Which operators carry a lower bound: 4 electrons in 4 orbitals of borirene

Borirene (C₂H₃B, SMILES B1C=C1, with its heavy atoms numbered from the left). Bond lengths in Å: B–C2, B–C3 1.48; C2–C3 1.35; C3–H6 1.07. We keep 4 electrons in 4 localized RHF/cc-pVDZ orbitals, and freeze the other 16. Filled in the mean field: 1 = σ(C3–H6), 2 = π(B–C2–C3). Empty: 3 = π*(C2–C3), 4 = σ*(C3–H6).

Let a_p and b_p remove an up and a down electron from orbital p, and E_pq = a_p†a_q + b_p†b_q. Then H = Σ h_pq E_pq + ½ Σ (pq|rs) (E_pq E_rs − δ_qr E_ps) is defined by these rounded integrals, with h_pq = h_qp and (pq|rs) = (qp|rs) = (rs|pq). Any others are set to zero. That can drop small repulsion integrals, apart from their mean field, which we add to h. With that and the rounding, this H is only a model of the active space. Energies are in millihartree.
h11 = −2096, h22 = −1521, h33 = −1284, h44 = −1155, h14 = −146, h23 = 196
(11|11) = 704, (11|22) = 342, (11|33) = 397, (11|44) = 653, (22|22) = 427, (22|33) = 439, (22|44) = 340, (33|33) = 499, (33|44) = 393, (44|44) = 662
(12|12) = 14, (13|13) = 29, (14|14) = 154, (23|23) = 114, (24|24) = 9, (34|34) = 19
(11|14) = 18, (11|23) = −108, (22|14) = 69, (33|14) = 88, (44|14) = −2, (44|23) = −103
(12|13) = −19, (12|24) = 9, (12|34) = −14, (13|24) = −13, (13|34) = 21, (14|23) = −34, (24|34) = −12

E₀ is the lowest energy of this finite-basis H for 4 electrons with total spin 0. ⟨H⟩ is linear in the moments γ_pq = ⟨E_pq⟩ and Γ(pq|rs) = ⟨E_pq E_rs⟩ − δ_qr γ_ps, the spin-free one- and two-electron reduced density matrices (RDMs). As H is real, we can take the state to be real, with γ_pq = γ_qp and Γ(pq|rs) = Γ(rs|pq) = Γ(qp|sr). Minimizing ⟨H⟩ over all values of the moments that meet a chosen set of necessary conditions is a semidefinite program, and gives a lower bound (the variational 2-RDM method, or bootstrap).

Our operators are the excitations E_pq, the triplet excitations M_pq = √6 b_p†a_q, the singlet pairs S_pq = b_q a_p + b_p a_q, the triplet pairs T_pq = √6 a_q a_p, the hole pairs S† and T†, and c_p = √2 a_p and c†. The square roots only clear fractions. Averaging a state over all directions of its spin leaves γ and Γ unchanged, so we always do so, for trial states too. Then γ and Γ determine the averages of our operators' products. Normal ordering gives
⟨E_pq†E_rs⟩ = δ_pr γ_qs + Γ(qp|rs)
⟨M_pq†M_rs⟩ = 3δ_pr γ_qs − Γ(qp|rs) − 2Γ(qs|rp)
⟨S_pq†S_rs⟩ = Γ(pr|qs) + Γ(ps|qr)
⟨T_pq†T_rs⟩ = Γ(pr|qs) − Γ(ps|qr)
For holes, add 2δ_pq w_rs + 2δ_rs w_pq − δ_ps w_rq − δ_rq w_ps to each Γ(pq|rs), where w = δ − γ.

The N-representability conditions that we impose are:
- Sum rules, two for the number of electrons and one for the total spin: R = Σ γ_pp − 4, R_pq = Σ_r Γ(pq|rr) − 3γ_pq and V_pq = Σ_r Γ(pr|rq) are zero.
- Box bounds: 0 ≤ γ_pp ≤ 2, 0 ≤ Γ(pp|qq) ≤ 4, and any other γ is within ±1 and Γ within ±2.
- ⟨A†A⟩ ≥ 0 for each single operator A above.
- The square O†O has ⟨O†O⟩ ≥ 0 for every real combination O of the operators in a chosen basis, so that their moment matrix ⟨A†B⟩ is positive semidefinite. It has a block for each type of operator, and the constant 1 counts as type E. Complete blocks give the P (S, T), Q (S†, T†) and G (E, M) conditions.

This H is small enough to diagonalize, so we do that first. To make a trial state, we take the main kets of the exact lowest state, and optimize and round their amplitudes. This trial state, which we don't normalize, gives an upper bound. In its kets, pq creates the singlet pair a_p†b_q† + a_q†b_p†, and pp creates a_p†b_p†.
ψ = 100|11 22⟩ − 15|11 33⟩ − 8|22 44⟩ − 2|12 34⟩ − 2|22 33⟩ + |33 44⟩
Its energy is U ≈ −4795.127, and its correlation energy, counted from its first ket, is 32. The orbitals hold 1.99, 1.95, 0.05 and 0.01 electrons. By the gap we mean U minus the lower bound, and by a gain or loss a rise or fall of the lower bound. We also use E₀ to judge our progress and decide when to stop.

We start with all 73 operators in the basis. The bound is then −4796.871, and the gap is 1.744. Adding the T1 and T2 conditions as well, ⟨O†O + OO†⟩ ≥ 0 for every cubic O, would leave 0.289. The question is which of our operators the bound needs, if we let the gap grow to a limit of about 15. Choices are made before rounding, and ties or very near ties are broken arbitrarily. Gains, losses and computed bounds follow from the rounded gaps, so a very small gain or loss shows as zero. Moments, matrix entries, weights and other diagnostics are each rounded from unrounded values, so they can disagree in the last digits, or show as zero when small. Numbers are computed in floating point unless they are called proved. Proved bounds are rounded outwards, and the windows between them come from the printed numbers, as do percentages. By the minimizer we mean the optimal moments, taken near their analytic centre if they aren't unique.

Leaving aside the smallest blocks:
block | operators | gap without it | gap with no other block
E | 17 | 22.38 | 30.2
M | 16 | 3.99 | 25.91
S | 10 | 2.461 | 272.8
S† | 10 | 2.433 | 291.4
T | 6 | 1.744 | 3030
T† | 6 | 1.744 | 3030

The dual solution is a certificate: it writes ⟨H⟩ as the bound plus nonnegative terms, such as weighted squares. A term's slack is its value in ψ, so the slacks add up to the gap and show where the bound, or ψ, falls short. In a tight certificate, an operator's square can therefore have a large weight only if the operator nearly annihilates ψ. A certificate's split into squares isn't unique, so squares that we quote in different places can come from different splits.

These are some of the certificate's main squares:
weight | operator | slack
406 | E14 + 0.25 E33 + 0.22 E22 − 0.47 + … | 0.21
159 | E33 + E22 + 0.77 E23 − 2.02 + … | 0.27
149 | S11† + 0.12 S14† + 0.09 S44† + 0.07 S22† + … | 0.04
55 | S33 − 0.25 S23 + 0.18 S44 + 0.15 S14 + … | 0.02
50 | M14 − 0.2 M23 − 0.15 M33 − 0.09 M41 + … | 0.04
36 | M23 − 0.15 M32 + 0.06 M11 + … | 0.01
26 | E23 + 0.15 E32 − 0.03 E41 + … | 0.01
The sum E22 + E33 counts the electrons in π(B–C2–C3) and π*(C2–C3) together, and that number fluctuates much less than its parts: its variance is 0.0016 in ψ, against 0.089 for E33 alone.
The sum E22 + E33 counts the electrons in π(B–C2–C3) and π*(C2–C3) together, and that number fluctuates much less than its parts: its variance is 0.0016 in ψ, against 0.087 for E22 alone.
To see why S11† and S44† go together, note that S11†|22 44⟩ = S44†|11 22⟩. These kets have amplitudes −8 and 100 in ψ, so they cancel in S11† + 0.08 S44†. Its square averages to 0.0016 in ψ, against 0.027 for S11† alone.

We first remove the whole of blocks T, c and c†, which leaves a gap of 1.744. We then try removing each operator in turn, and drop E13, E24, E31, E42, E44, M12, M13, M21, M22, M24, M31, M34, M42, M43, S12, S13, S24, S34, S13†, S24†, T12†, T13†, T24† and T34†, which add little. That leaves a gap of 1.753. From here we remove one operator at a time. Removing an operator is like adding an infinite ε to its diagonal entry in the moment matrix. As ε grows, the bound falls at the rate Z, the operator's diagonal entry in the certificate's Gram matrix. But Z shrinks as other operators take over, at first over the range r = −Z/(dZ/dε). So Zr is a rough guide to the loss. It is usually too low, and far too low if the others can't take over fully. One extra solve gives Z and r for every operator, from the interior-point solver's Hessian on the central path at a barrier weight of gap/200. The first time, we try every removal by solving again. After that we try the four with the least Zr, five at random, and those that lost least when last tried. We take the one that loses least, and the tables show it with a random sample of the others that we tried.

With 35 operators left, the gap is 1.753. We try 35 removals, and show 6.
operator | Z | r | Zr | loss
E11 | 0.45 | 0.026 | 0.012 | 6.00
E12 | 31 | 0.0040 | 0.12 | 0.297
E32 | 3.2 | 0.16 | 0.51 | 13.38
M44 | 15 | 0.0028 | 0.042 | 0.064
S33 | 39 | 0.0014 | 0.055 | 1.94
S44† | 1.0 | 0.42 | 0.42 | 0.436
We remove M44, which flips the spin in σ*(C3–H6). That makes E22 matter more: its loss rises from 0.303 to 0.506.
The new minimizer has Γ(44|44) = 0.016 (0.013 in ψ) and Γ(33|44) = 0.007 (0.002 in ψ). For A = M44 and B = M33,
⟨A†A⟩ = 3γ44 − 3Γ(44|44) = 0.001
⟨A†B⟩ = −Γ(33|44) − 2Γ(34|43) = −0.0072, ⟨B†B⟩ = 3γ33 − 3Γ(33|33) = 0.004
So O = A + 0.8B has ⟨O†O⟩ = −0.0080, against 0.00019 in ψ.

With 34 operators left, the gap is 1.817. We try 14 removals, and show 7.
operator | Z | r | Zr | loss
E11 | 0.46 | 0.026 | 0.012 | 6.00
E12 | 23 | 0.0038 | 0.087 | 0.347
E33 | 173 | 0.0065 | 1.1 | 0.511
M11 | 27 | 0.0080 | 0.22 | 28.5
M41 | 0.61 | 0.60 | 0.37 | 1.28
S11† | 122 | 0.0055 | 0.67 | 2.92
S14† | 15 | 0.0011 | 0.017 | 0.254
We remove S14†, which puts a singlet pair into σ(C3–H6) and σ*(C3–H6).
The new minimizer has Γ(12|42) = −0.036 (0.00 in ψ; coefficient 18 in ⟨H⟩, counting every term with this moment), γ11 = 1.983, γ22 = 1.953, γ44 = 0.016, Γ(11|44) = 0.001, Γ(14|41) = 0.001 and Γ(22|22) = 1.952. For O = S14† + 0.6 S22†,
⟨O†O⟩ = [2 − γ11 − γ44 + Γ(11|44) + Γ(14|41)] + 0.36[4 − 4γ22 + 2Γ(22|22)] + 2.4Γ(12|42) = 0.003 + 0.033 − 0.086 = −0.050, against 0.033 in ψ.

With 33 operators left, the gap is 2.071. We try 12 removals, and show 8.
operator | Z | r | Zr | loss
E11 | 0.40 | 0.029 | 0.012 | 6.00
E12 | 29 | 0.0057 | 0.17 | 0.340
E21 | 13 | 0.017 | 0.22 | 0.401
E23 | 137 | 0.0080 | 1.1 | 8.95
E33 | 151 | 0.0051 | 0.77 | 0.491
S23† | 6.6 | 0.0020 | 0.013 | 2.35
S34† | 0.14 | 0.75 | 0.11 | 0.308
T14† | 11 | 0.0035 | 0.039 | 0.455
We remove S34†, which puts a singlet pair into π*(C2–C3) and σ*(C3–H6).
The new minimizer has this moment matrix. For A = S12† and B = S34†,
⟨A†A⟩ = 2 − γ11 − γ22 + Γ(11|22) + Γ(12|21) = 0.0002
⟨A†B⟩ = Γ(13|24) + Γ(14|23) = 0.106, ⟨B†B⟩ = 2 − γ33 − γ44 + Γ(33|44) + Γ(34|43) = 1.94
So O = A − 0.05B has ⟨O†O⟩ = −0.0056, against 0.00032 in ψ.

Next we remove S12†, which leaves a gap of 2.379.

With 31 operators left, the gap is 2.379. We try 11 removals, and show 6.
operator | Z | r | Zr | loss
E11 | 0.39 | 0.033 | 0.013 | 6.00
E12 | 38 | 0.0059 | 0.22 | 0.476
E34 | 34 | 0.0052 | 0.18 | 0.394
E43 | 12 | 0.014 | 0.17 | 0.393
S11 | 0.36 | 0.55 | 0.20 | 0.557
T14† | 22 | 0.0020 | 0.044 | 0.601
We remove E43, which moves an electron from π*(C2–C3) to σ*(C3–H6). That makes the constant matter more: its loss rises from 0.242 to 0.36.
The new minimizer has Γ(12|34) = 0.026 (0.018 in ψ; coefficient −28 in ⟨H⟩). For A = E12, B = E34, C = E21 and D = E43,
⟨A†A⟩ = γ22 + Γ(12|21) = 0.017
⟨A†B⟩ = Γ(12|43) = 0.0000, ⟨B†B⟩ = γ44 + Γ(34|43) = 0.017
⟨A†C⟩ = Γ(12|12) = 0.0101, ⟨B†C⟩ = Γ(12|34) = 0.0261, ⟨C†C⟩ = γ11 + Γ(12|21) = 0.047
⟨A†D⟩ = Γ(12|34) = 0.026, ⟨B†D⟩ = Γ(34|34) = 0.008, ⟨C†D⟩ = Γ(12|43) = 0.000, ⟨D†D⟩ = γ33 + Γ(34|43) = 0.047
So O = A + B − 0.7C − 0.6D has ⟨O†O⟩ = −0.018, against 0.018 in ψ.

With 30 operators left, the gap is 2.772. We try 11 removals, and show 6.
operator | Z | r | Zr | loss
1 | 655 | 0.00092 | 0.60 | 0.36
E12 | 10 | 0.013 | 0.13 | 0.26
E21 | 28 | 0.046 | 1.3 | 1.04
E22 | 156 | 0.0050 | 0.78 | 0.37
E41 | 2.7 | 0.90 | 2.4 | 6.52
S23† | 10 | 0.0019 | 0.019 | 2.27
We remove E12, which moves an electron from π(B–C2–C3) to σ(C3–H6).
The new minimizer has Γ(12|34) = 0.028 (0.018 in ψ; coefficient −28 in ⟨H⟩) and Γ(12|12) = 0.014 (0.006 in ψ; coefficient 14 in ⟨H⟩). For A = E34, B = E21 and C = E12,
⟨A†A⟩ = γ44 + Γ(34|43) = 0.0169
⟨A†B⟩ = Γ(12|34) = 0.0283, ⟨B†B⟩ = γ11 + Γ(12|21) = 0.047
⟨A†C⟩ = Γ(12|43) = 0.0003, ⟨B†C⟩ = Γ(12|12) = 0.0143, ⟨C†C⟩ = γ22 + Γ(12|21) = 0.017
So O = A − 0.7B + 0.5C has ⟨O†O⟩ = −0.0052, against 0.015 in ψ.

With 29 operators left, the gap is 3.03. We try 11 removals, and show 6.
operator | Z | r | Zr | loss
1 | 635 | 0.00092 | 0.58 | 0.37
E11 | 0.81 | 0.026 | 0.021 | 6.00
E14 | 291 | 0.0088 | 2.6 | 18.76
E21 | 26 | 0.045 | 1.2 | 0.78
E22 | 148 | 0.0051 | 0.75 | 0.38
E33 | 156 | 0.0051 | 0.80 | 0.41
We remove the constant. That makes S22† matter more: its loss rises from 13.56 to 151.5.

With 28 operators left, the gap is 3.40. We try 16 removals, and show 9.
operator | Z | r | Zr | loss
E11 | 0.93 | 0.033 | 0.031 | 6.01
E14 | 278 | 0.013 | 3.6 | 23.16
E22 | 1.0 | 0.032 | 0.032 | 0.13
E33 | 2.3 | 0.027 | 0.062 | 0.08
E34 | 83 | 0.025 | 2.1 | 1.10
M23 | 15 | 0.0081 | 0.12 | 1.23
S11 | 0.64 | 1.2 | 0.77 | 1.44
S14 | 145 | 0.0088 | 1.3 | 228.3
T23† | 38 | 0.00065 | 0.025 | 4.00
We remove E33, which counts the electrons in π*(C2–C3). That makes E11 matter more: its loss rises from 6.01 to 10.91.
The new minimizer has Γ(14|23) = 0.09 (0.04 in ψ; coefficient −68 in ⟨H⟩) and Γ(14|14) = −0.171 (−0.158 in ψ; coefficient 154 in ⟨H⟩). For A = E14, B = E33, C = E41 and D = E32,
⟨A†A⟩ = γ44 + Γ(14|41) = 0.01883
⟨A†B⟩ = Γ(14|33) = −0.0081, ⟨B†B⟩ = γ33 + Γ(33|33) = 0.095
⟨A†C⟩ = Γ(14|14) = −0.1714, ⟨B†C⟩ = Γ(14|33) = −0.008, ⟨C†C⟩ = γ11 + Γ(14|41) = 1.983
⟨A†D⟩ = Γ(14|23) = 0.0866, ⟨B†D⟩ = γ23 + Γ(23|33) = −0.002, ⟨C†D⟩ = Γ(14|32) = −0.020, ⟨D†D⟩ = γ22 + Γ(23|32) = 1.95
So O = A + 0.1B + 0.09C − 0.04D has ⟨O†O⟩ = −0.00042, against 0.0020 in ψ.

With 27 operators left, the gap is 3.48. We try 11 removals, and show 8.
operator | Z | r | Zr | loss
E14 | 258 | 0.015 | 3.9 | 33.7
E21 | 31 | 0.069 | 2.1 | 1.04
E22 | 0.74 | 0.58 | 0.43 | 52.0
E34 | 76 | 0.029 | 2.2 | 1.04
M23 | 17 | 0.010 | 0.17 | 1.26
M33 | 8.4 | 0.010 | 0.084 | 48.1
S44† | 1.0 | 1.2 | 1.2 | 2.27
T14† | 30 | 0.00083 | 0.025 | 4.00
We remove E21, which moves an electron from σ(C3–H6) to π(B–C2–C3). That makes M14 matter more: its loss rises from 137.3 to 194.5.
The new minimizer has Γ(12|34) = 0.048 (0.018 in ψ; coefficient −28 in ⟨H⟩), γ11 = 1.981, γ44 = 0.019, Γ(12|21) = −1.937 and Γ(34|43) = −0.005. For O = E34 − 0.7 E21,
⟨O†O⟩ = [γ44 + Γ(34|43)] + 0.49[γ11 + Γ(12|21)] − 1.4Γ(12|34) = 0.014 + 0.022 − 0.067 = −0.031, against 0.013 in ψ.

Next we remove E34, which leaves a gap of 4.52.

With 25 operators left, the gap is 4.52. We try 12 removals, and show 6.
operator | Z | r | Zr | loss
M41 | 1.0 | 2.6 | 2.6 | 5.54
S11 | 0.45 | 1.6 | 0.72 | 1.52
S44 | 38 | 0.010 | 0.38 | 283.1
S33† | 1.6 | 0.76 | 1.2 | 5.26
S44† | 0.53 | 1.1 | 0.58 | 1.66
T14† | 47 | 0.00070 | 0.033 | 4.00
We remove S11, which takes a singlet pair from σ(C3–H6). That makes S33† matter more: its loss rises from 5.26 to 62.0.
The new minimizer has Γ(13|13) = −0.121 (−0.04 in ψ; coefficient 29 in ⟨H⟩), Γ(24|24) = −0.05 (0.00 in ψ; coefficient 9 in ⟨H⟩), Γ(44|44) = 0.006 (0.013 in ψ), Γ(11|11) = 1.98, Γ(12|12) = 0.02, Γ(14|14) = −0.171, Γ(22|22) = 1.94, Γ(23|23) = −0.29, Γ(33|33) = 0.042 and Γ(34|34) = 0.006. For O = S44 + 0.9 S33 + 0.14 S11 + 0.1 S22,
⟨O†O⟩ = 2Γ(44|44) + 1.62Γ(33|33) + 0.0392Γ(11|11) + 0.02Γ(22|22) + 3.6Γ(34|34) + 0.56Γ(14|14) + 0.4Γ(24|24) + 0.504Γ(13|13) + 0.36Γ(23|23) + 0.056Γ(12|12) = 0.196 (diagonal) − 0.258 (cross terms) = −0.062, against 0.012 in ψ.

With 24 operators left, the gap is 6.04. We try 9 removals, and show 7.
operator | Z | r | Zr | loss
M11 | 30 | 0.0045 | 0.14 | 198.9
M23 | 9.4 | 0.0070 | 0.066 | 58.5
M33 | 1.9 | 0.026 | 0.049 | 48.2
M41 | 1.0 | 3.9 | 3.9 | 5.77
S33† | 2.2 | 2.6 | 5.7 | 62.0
S44† | 0.95 | 1.8 | 1.7 | 3.81
T23† | 55 | 0.00082 | 0.045 | 4.00
We remove S44†, which puts a singlet pair into σ*(C3–H6). That makes M41 matter more: its loss rises from 5.77 to 12.98.
The new minimizer has Γ(13|13) = −0.23 (−0.04 in ψ; coefficient 29 in ⟨H⟩). For A = S11†, B = S33† and C = S44†,
⟨A†A⟩ = 4 − 4γ11 + 2Γ(11|11) = 0.054
⟨A†B⟩ = 2Γ(13|13) = −0.46, ⟨B†B⟩ = 4 − 4γ33 + 2Γ(33|33) = 3.90
⟨A†C⟩ = 2Γ(14|14) = −0.41, ⟨B†C⟩ = 2Γ(34|34) = 0.05, ⟨C†C⟩ = 4 − 4γ44 + 2Γ(44|44) = 3.93
So O = A + 0.1B + 0.1C has ⟨O†O⟩ = −0.041, against 0.027 in ψ.

With 23 operators left, the gap is 9.85. We try 9 removals, and show 7.
operator | Z | r | Zr | loss
E32 | 3.1 | 0.90 | 2.8 | 14.39
E41 | 3.6 | 1.1 | 4.0 | 8.11
M33 | 3.2 | 0.022 | 0.070 | 48.2
M41 | 1.7 | 5.3 | 9.0 | 12.98
S33 | 60 | 0.076 | 4.6 | 127.5
T14† | 48 | 0.0015 | 0.072 | 4.00
T23† | 47 | 0.0015 | 0.071 | 4.00
We remove T14†, which puts a triplet pair into σ(C3–H6) and σ*(C3–H6).
The new minimizer has Γ(13|42) = −2.00 (0.00 in ψ; coefficient −26 in ⟨H⟩) and Γ(12|43) = 2 (0.00 in ψ; coefficient −28 in ⟨H⟩). For A = T14† and B = T23†,
⟨A†A⟩ = 6 − 3γ11 − 3γ44 + Γ(11|44) − Γ(14|41) = 0
⟨A†B⟩ = Γ(12|43) − Γ(13|42) = 4.00, ⟨B†B⟩ = 6 − 3γ22 − 3γ33 + Γ(22|33) − Γ(23|32) = 0
So O = A − B has ⟨O†O⟩ = −8.0, against less than 0.01 in ψ.

Next we remove T23†, which leaves a gap of 13.85.

Every removal that we try now would take the gap past our limit, so we stop. A check of all the removals shows that the cheapest, of E41, would raise it to 21.96. We end with these 21 operators, for which the bound is −4808.98 and the gap is 13.85:
Block E: E11, E14, E22, E23, E32, E41
Block M: M11, M14, M23, M32, M33, M41
Block S: S14, S22, S23, S33, S44
Block S†: S11†, S22†, S23†, S33†

Losses don't add. Two operators that can stand in for each other lose more together than the sum, and two that need each other lose less. We try a random 40 of the 119 pairs that share an orbital or a block. These are the three that lose most relative to the sum, the two that lose least, and three more at random:
A | B | without A | without B | without both
E11 | E23 | 13.36 | 93.3 | 106.3
E11 | M41 | 13.36 | 12.97 | 71.8
E14 | M41 | 92.7 | 12.97 | 408
E32 | E41 | 14.39 | 8.11 | 109.6
E32 | M23 | 14.39 | 60.6 | 74.3
M11 | M14 | 198.1 | 218.8 | 268.1
M11 | S14 | 198.1 | 479 | 513
M33 | S33 | 48.2 | 127.5 | 329

For comparison, a greedy search upwards from an empty basis picks these, with the gap after each: M11, M14, M23 and M44 → 1424; M41 → 1064; M32 → 857; M21, M24 and M43 → 621; M12 → 449; M31 → 211.5; M13 → 115.3; M34 → 63.0; M42 → 36.0; M22 → 25.91; E14, E23, E32 and E41 → 13.65; S22† and S33† → 10.48.

For a proof in whole numbers, we take the conditions that we chose, and leave out operators or split blocks wherever that loses little. We then search for whole numbers near their sum-of-squares certificate for 20⟨H⟩, by lattice reduction and simulated annealing, having found nothing good enough for 2⟨H⟩, 4⟨H⟩ or 10⟨H⟩. Each Gram matrix Z below is given by its lower triangle. It is positive semidefinite, since in Gaussian elimination every pivot is positive, and so Σ Z_AB ⟨A†B⟩ ≥ 0.

E14: 3698
E23: −480 2055
E32: −351 315 70
E41: 427 −199 −60 60
E22: −233 26 22 −27 18
E11: 176 −14 −16 20 −14 11
Pivots: 3698, 1993, 0.25, 0.34, 2.2, 0.01

M14: 3637
M23: 155 329
M11: 608 50 275
M33: −136 −30 −25 90
M41: −371 0 −56 16 39
M32: 130 −35 20 0 −15 10
Pivots: 3637, 322, 172, 83, 0.11, 0.03

S14: 3718
S23: −260 1275
S33: 210 974 1072
S44: −930 −120 95 720
S22: 90 114 166 45 31
Pivots: 3718, 1257, 282, 156, 0.02

S11†: 1249
S22†: 70 1199
S23†: −190 1012 1197
S33†: 145 194 131 46
Pivots: 1249, 1195, 293, 0.13

Single squares, with |O|² = O†O: 3358|T14†|²
Sum rules: −15902 R + 3987 R11 + 3280 R14 + 2881 R22 − 4120 R23 + 3903 R33 + 3911 R44 + 1369 V11 + 360 V14 − 1089 V22 − 480 V23 − 889 V33 + 1269 V44
Subtract the averages of all these from 20⟨H⟩. For example, these coefficients of 20⟨H⟩ split as follows:
Γ(12|21): 280 = 280 (sum rules)
Γ(12|34): −560 = −560 (M)
Γ(13|13): 580 = 580 (S†)
Γ(13|24): −520 = −520 (M)
Γ(13|31): 580 = 100 (M) + 480 (sum rules)
Γ(14|14): 3080 = 854 (E) + 2226 (M)
Γ(14|23): −1360 = −1100 (E) − 260 (M)
Γ(14|32): −1360 = −1080 (E) − 280 (M)
Γ(23|23): 2280 = 630 (E) + 210 (M) + 664 (S) + 776 (S†)
The remainder is −96126 + 5438Γ(11|44) − 40Γ(12|43) + 202Γ(22|33) + 8Γ(22|44) + 10Γ(33|33) + 46Γ(33|44), which by the box bounds is at least −96206.
So E₀ ≥ −96206/20. The computed bound was −4808.98, so this shorter proof gives up 1.32.

With the trial state, we have proved −4810.30 ≤ E₀ ≤ −4795.12, a window of 15.18, or 47% of ψ's correlation energy. Our earlier diagonalization gave E₀ ≈ −4795.42, so the lower bound is off by 14.88 and the upper by 0.30.